Rabi model with a Kerr term: lowest level of a sector

A doublet (σz = ±1, σ₊ = σ₋† = |↑⟩⟨↓|) couples to an untruncated oscillator a. In units of a's quantum,
H = a†a + 0.25σz + 0.02a†²a² + 0.6(a + a†)(σ₊ + σ₋).
Enclose the lowest energy E among the states that H connects to |0,↓⟩ (no quanta).

Bounds are rounded outwards (lower ones down, upper ones up). Gaps, misses and percentage errors come from the printed numbers.

aσ₊ annihilates |0,↓⟩, and a†σ₊ and a†σ₋ alternately generate |0,↓⟩, |1,↑⟩, |2,↓⟩, |3,↑⟩, |4,↓⟩, …. In this chain d(n) = ⟨n|H|n⟩ and β(n) = ⟨n−1|H|n⟩², counting sites from 0.
|2j,↓⟩: d(2j) = 2j − 0.25 + 0.02(2j)(2j−1) = 0.08j² + 1.96j − 0.25, β(2j) = 0.36(2j).
|2j+1,↑⟩: d(2j+1) = (2j+1) + 0.25 + 0.02(2j+1)(2j) = 0.08j² + 2.04j + 1.25, β(2j+1) = 0.36(2j+1).
Thus d = −0.25, 1.25, 1.79, 3.37, 3.99, 5.65, 6.35, 8.09, … and β = 0, 0.36, 0.72, 1.08, 1.44, 1.8, 2.16, 2.52, ….

For any weight q > 0, a link can lower the energy by at most qψ(n)² + (β/q)ψ(n−1)², by a completed square. So H ≥ diag R, with R(n) = d(n) − q(n) − β(n+1)/q(n+1) and q(0) = 0. The weights q(2j) = 2j and q(2j+1) = 2j+1 give
R(2j) = 0.08j² + 1.96j − 0.25 − 2j − 0.36 = 0.08j² − 0.04j − 0.61,
R(2j+1) = 0.08j² + 2.04j + 1.25 − (2j+1) − 0.36 = 0.08j² + 0.04j − 0.11.
So R = −0.61, −0.11, −0.57, 0.01, −0.37, … and E ≥ R(0) = −0.61.

Now keep sites 0 to 4 exact. Beyond site 4, R(n) ≥ R(6) = −0.01 ≥ x = −0.508, so there the pivots of H − x, eliminated inwards by p(n) = d(n) − x − β(n+1)/p(n+1), are at least q(n). From q(5) = 5, rounding down:
p(4): 4.498 − 1.8/5 → 4.138
p(3): 3.878 − 1.44/4.138 → 3.53
p(2): 2.298 − 1.08/3.53 → 1.992
p(1): 1.758 − 0.72/1.992 → 1.3965
p(0): 0.258 − 0.36/1.3965 → 0.0002
All are positive, so E ≥ −0.508. The state ψ = (100, −43, 18, −5, 1) has Σψ² = 12199 and Σdψ² = −2500 + 2311.25 + 579.96 + 84.25 + 3.99 = 479.45, and the links subtract 2(4300√0.36 + 774√0.72 + 90√1.08 + 5√1.44) ≥ 6672.5, so ⟨H⟩ ≤ (479.45 − 6672.5)/12199 ≤ −0.5076.

The coupling lowers the level by S = d(0) − E ≈ 0.258. Each row is a separate certificate, whose pivots keep more digits than the worked ones.
last site kept | lower (pivots) | upper (chain cut there) | gap/S | time
1 | −0.57 (tail) | −0.46 | 0.43 | 5 ms
2 | −0.5094 | −0.5006 | 0.034 | 3 ms
3 | −0.50785 | −0.50707 | 0.0030 | 3 ms
4 | −0.507817 | −0.507750 | 2.6e-4 | 3 ms
6 | −0.50780619 | −0.50780600 | 7.4e-7 | 3 ms
7 | −0.5078061565 | −0.5078061498 | 2.6e-8 | 3 ms
(tail): set by the least R further out.

The bound −0.61 misses by 40% of S, of which 77% is ⟨R⟩ − R(0) and 23% the dropped squares. Uncertified, ⟨a†a⟩ ≈ 0.214 and ⟨σz⟩ ≈ −0.693.

Second-order perturbation theory about site 0 gives −0.25 − 0.36/1.5 ≈ −0.49000, which is too high by 6.9% of S. Fourth order adds (0.36/1.5²)(0.36/1.5 − 0.72/2.04) ≈ −0.01807, and the sum, −0.50807, is too low by 0.10% of S. Without the odd links (rotating-wave approximation) the lowest level is the unpaired |0,↓⟩, at −0.25, which is too high by 100% of S.

With the couplings scaled by λ, new round weights, and the miss and S taken from each row's upper bound:
λ | bound from the least R | E | its miss/S
0.25 | −0.27250 | [−0.26508, −0.26507] | 49%
0.5 | −0.3400 | [−0.3112, −0.3111] | 47%
1.5 | −1.060 | [−0.874, −0.873] | 30%
2 | −1.690 | [−1.434, −1.433] | 22%
3 | −3.442 | [−3.079, −3.078] | 13%